Temple's bound for Be₂He₂H¹²⁺ as a piece of the body-centred cubic lattice

Nuclei 1–5, of charges 4, 2, 1, 2, 4, are fixed at (0,0,1), (1,1,0), (2,2,1), (3,3,2) and (4,4,1), in units of 0.6/√3. An electron in ℝ³, at distances r₁, …, r₅ from them, has H = −½Δ − 4/r₁ − 2/r₂ − 1/r₃ − 2/r₄ − 4/r₅ in atomic units. We enclose its ground energy E from a trial function's mean ⟨H⟩ and variance σ².

Bounds are rounded outwards (lower ones down, upper ones up), and gaps come from the printed numbers. Each basis's ⟨H⟩ and Eckart's numerator are rounded up, and ρ and Eckart's denominator down.

The point group C₂h makes the sites within {1,5} and {2,4} equivalent. The distances, which the sums use unrounded, are
site | to 1 | to 2 | to 3 | to 4 | to 5 | others' charge/distance, summed | ⟨H⟩ in its 1s orbital
1 | 0 | 0.6 | 0.980 | 1.51 | 1.96 | 7.72 | −15.6
2 | 0.6 | 0 | 0.6 | 1.2 | 1.51 | 12.6 | −12.9
3 | 0.980 | 0.6 | 0 | 0.6 | 0.980 | 14.8 | −9.84

The ground state has no node, so the group leaves it unchanged, and all trial functions below are invariant too. If ρ is at most the next level of that symmetry, then ⟨(H−E)(H−ρ)⟩ ≥ 0, so E ≥ ⟨H⟩ − σ²/(ρ − ⟨H⟩) once ⟨H⟩ < ρ. Birman–Schwinger with N Sturmian shells on each of the 5 sites and a bounded tail certifies these floors under the first three such levels:
N | lowest | second | third | time
2 | −24.9 | −17.3 | −13.6 | 20 ms
4 | −18.7 | −13.5 | −9.52 | 20 ms
6 | −17.1 | −12.8 | −8.71 | 40 ms
8 | −16.7 | −12.5 | −8.56 | 80 ms
12 | −16.5 | −12.3 | −8.50 | 0.8 s
14 | −16.46 | −12.26 | −8.486 | 2.3 s
So take ρ = −12.3.

As a first trial function u, add up
e^(−1.2rᵢ²) + 10e^(−6rᵢ²) + 8e^(−40rᵢ²) for i = 1,5;
4e^(−6rᵢ²) + e^(−40rᵢ²) for i = 2,4;
e^(−1.2r₃²) + 2e^(−6r₃²).
With T = −½Δ and V = T − H, normalized u has ⟨T⟩ = 6.31, ⟨V⟩ = 22.49, ‖Tu‖² = 154.2, 2⟨Tu,Vu⟩ = 522.3 and ⟨V²⟩ = 678.5. So ⟨H⟩ is in [−16.18, −16.17] and σ² = ‖Hu‖² − ⟨H⟩² ≈ 154.2 − 522.3 + 678.5 − 261.7, from unrounded integrals, is at most 48.9, which gives E ≥ −16.18 − 48.9/3.87 ≥ −28.9.

Now give each site Gaussians with exponents 0.3×2.5ʲ, j = 0–31 for s, 1–10 for p, 1–6 for d and 2–4 for f, and keep their combinations of that symmetry; the interval integrals take 4.6 s. Temple uses the Ritz vector, and Lehmann's bound is Temple's maximized over the basis, which grows in j or in angular momentum, whichever gives the smaller σ². The split is the percentage of σ² within 0.03 of a site, from 0.03 to 0.3, and beyond 0.3 (uncertified).
basis | size | ⟨H⟩ | σ² ≤ | split | Temple | Lehmann | its gap/(−E)
s, j≤3 | 12 | −15.61 | 47.0 | 34/54/12 | −29.9 | −21.5 | 36%
s, j≤6 | 21 | −16.26 | 41.8 | 81/16/3 | −26.9 | −19.0 | 17%
s, j≤10 | 33 | −16.29 | 10.1 | 81/9/10 | −18.9 | −17.5 | 7.4%
s, j≤15 | 48 | −16.291 | 2.70 | 32/31/37 | −16.97 | −16.92 | 3.8%
sp, j≤15 | 88 | −16.391 | 0.957 | 89/4/7 | −16.63 | −16.54 | 0.91%
sp, j≤20 | 103 | −16.3913 | 0.191 | 46/22/32 | −16.438 | −16.436 | 0.27%
spd, j≤20 | 157 | −16.3939 | 0.0901 | 96/2/2 | −16.416 | −16.414 | 0.12%
spd, j≤25 | 172 | −16.39398 | 0.0126 | 71/13/16 | −16.3971 | −16.3969 | 0.018%
spd, j≤31 | 190 | −16.393988 | 0.00435 | 17/37/46 | −16.39506 | −16.39492 | 0.0057%
spdf, j≤31 | 214 | −16.394017 | 0.00178 | 39/29/32 | −16.39446 | −16.39439 | 0.0023%
In the last row Temple's bound is 0.00178/4.09 ≈ 0.00044 under ⟨H⟩, and beats the Sturmian floor −16.46.

Raising the top exponent from 2.7×10⁷ to 2.7×10⁹ divides σ² by 7.2 and lifts Temple's bound by 0.019, while the unrounded ⟨H⟩ moves by less than 10⁻⁹. A missing cusp costs variance in proportion to (charge × ψ)² at the site. The best ψ has |ψ| = 2.8 at {1,5}, |ψ| = 1.0 at {2,4} and |ψ| = 0.57 at {3}, which, counting every site, predicts shares of 97%, 3% and <1%; within 0.03 of the sites, the row spd, j≤20 has 97%, 3% and <1%. In the row s, j≤6, Lehmann's vector cuts Temple's error, measured from −16.394017, 4.0-fold although only 48% of it is the wanted state; 50% is the last row's second Ritz state, at −12.2.

Leaving out some of the 214 functions moves the two unrounded bounds as follows:
left out | ⟨H⟩ rises by | Lehmann falls by
j>10 | 0.00011 | 0.47
exponents up to 0.75 | 4.9×10⁻⁵ | 0.00018
p | 0.0032 | 0.051
d | 0.0020 | 0.017
f | 2.9×10⁻⁵ | 0.00053
those on {1,5} | 0.69 | 0.43
those on {2,4} | 0.042 | 0.14
those on {3} | 0.0017 | 0.012

The second level's floor from N = 2, −17.3, is under E itself and can't serve as ρ. With ρ = −13.5 from N = 4, Temple's last gap would be 0.00062 in place of 0.00044. Ignoring symmetry, ρ couldn't exceed the first excited level, about −16.074 (uncertified), which would widen the gap at least 12-fold. Lehmann's method with two levels under ρ = −8.49 gives E ≥ −16.39421. Its floor for the second level of this symmetry, with the second Ritz value, puts that level in [−12.20460, −12.20437], which is [4.18941, 4.18984] above E. By Eckart's inequality, at most (⟨H⟩ − E)/(ρ − E) ≤ 0.00020/4.09 ≤ 4.9×10⁻⁵ of the last Ritz vector's squared norm lies outside the true state. Altogether −16.39421 ≤ E ≤ −16.394017.